Testing a local energy with a kink for a quartic potential on the line

(a) A particle on the line has H = −d²/dx² + V with V = x⁴/4 (ħ²/2m = 1). E₀ is its lowest energy. It is claimed that ξ = exp(|x| − 4x²/5) has Hξ/ξ ≥ C = 3/5 for x ≠ 0, and hence that E₀ ≥ C. Check the argument and its conclusion.
(b) As in (a), with V = 2x⁴, ξ = exp(|x| − 4x²/3) and C = 5/3.

Bounds are rounded outwards (lower ones down, upper ones up). Gaps and percentages come from the rounded numbers as printed.

(a) The ground state has no node, so work among even states. By symmetry all formulas are written for x > 0.

With W = −ξ′/ξ = 8x/5 − 1 and U = V + W′ − W²,
  W′ = 8/5 and W² = 64x²/25 − 16x/5 + 1
  U = x⁴/4 − 64x²/25 + 16x/5 + 3/5
  U − 3/5 = x⁴/4 − 64x²/25 + 16x/5 = (1/4)x²(x − 2)² + x(x − 89/50)² + 79x/2500 ≥ 0
so the premise is right. But W jumps from 1 to −1 at the origin, which adds −2δ(x) to U. The argument proves only H + 2δ(x) ≥ 3/5.

Let E₁ be the next level in this sector. The harmonic potential V₀ = x² has levels eₙ = 4n + 1. Since
  V − V₀ + 1 = x⁴/4 − x² + 1 = (1/4)(x² − 2)² ≥ 0
min–max gives E₁ ≥ 5 − 1 = 4. If E₁ ≥ ρ, then (H − E₀)(H − ρ) ≥ 0, so a state of mean energy η < ρ and variance σ² gives Temple's bounds η − σ²/(ρ − η) ≤ E₀ ≤ η.

For ψ = φ = e^(−x²/2), (H − 1)ψ = (x⁴/4 − x²)φ. Averaging over the normalized φ², ⟨xⁿ⁺²⟩/⟨xⁿ⟩ = (n + 1)/2, so ⟨x²⟩ = 1/2, ⟨x⁴⟩ = 3/4, ⟨x⁶⟩ = 15/8 and ⟨x⁸⟩ = 105/16. Then
  (ψ, (H − 1)ψ) = ⟨x⁴/4 − x²⟩ = 3/16 − 1/2 = −5/16
  ‖(H − 1)ψ‖² = ⟨x⁸/16 − x⁶/2 + x⁴⟩ = 105/256 − 15/16 + 3/4 = 57/256
so η = 1 − 5/16 = 11/16 and σ² = 57/256 − (5/16)² = 1/8. Thus E₀ ≥ 11/16 − (1/8)/(4 − 11/16) = 551/848 > 0.649. That exceeds C, so the conclusion happens to be true.

So 0.649 ≤ E₀ ≤ 0.688, a gap of 5.8% of the zero-point energy. Numerically (uncertified) E₀ ≈ 0.6680. On the same scale the lower bound misses it by 2.8%, and the upper by 3.0%. C = 0.6 lies below the numerical E₀ by 10% of that scale.

(b) With W = −ξ′/ξ = 8x/3 − 1 and U = V + W′ − W²,
  W′ = 8/3 and W² = 64x²/9 − 16x/3 + 1
  U = 2x⁴ − 64x²/9 + 16x/3 + 5/3
  U − 5/3 = 2x⁴ − 64x²/9 + 16x/3 = 2x²(x − 1)² + 4x(x − 41/36)² + 47x/324 ≥ 0
so the premise is right. But W jumps from 1 to −1 at the origin, which adds −2δ(x) to U. The argument proves only H + 2δ(x) ≥ 5/3.

The state ψ = e^(−ax²/2) has ⟨xⁿ⁺²⟩/⟨xⁿ⟩ = (n + 1)/(2a), and kinetic energy a/2. So ⟨H⟩ = a/2 + 3/(2a²), which has a minimum near a = 1.82, and a = 2 gives E₀ ≤ 1 + 3/8 = 11/8 = 1.375. That is less than C, so the conclusion is false.

A valid lower bound. For real W(x), integrating ‖ψ′ + Wψ‖² by parts gives H = A†A + U, with A = d/dx + W and U = V + W′ − W² (W(0) = 0 leaves no boundary term). As A†A ≥ 0, E₀ ≥ inf U, and a number lies under U if the difference can be written with no negative term. With W = bx² + ax, U = (2 − b²)x⁴ − 2abx³ − a²x² + 2bx + a, and inf U is largest near a = 1.19 and b = 0.500. For W = 2x²/5 + 6x/5,
  W′ = 4x/5 + 6/5 and W² = 4x⁴/25 + 24x³/25 + 36x²/25
  U = 46x⁴/25 − 24x³/25 − 36x²/25 + 4x/5 + 6/5
  U − 183/160 = x(x − 3/4)²(46x/25 + 9/5) + (9/40)(x − 1/2)² + x/80 ≥ 0
so E₀ ≥ 183/160 > 1.143.

So 1.143 ≤ E₀ ≤ 1.375, a gap of 17% of the zero-point energy. Numerically (uncertified) E₀ ≈ 1.3360. On the same scale the lower bound misses it by 14%, and the upper by 2.9%. C ≈ 1.6667 lies above the numerical E₀ by 25% of that scale.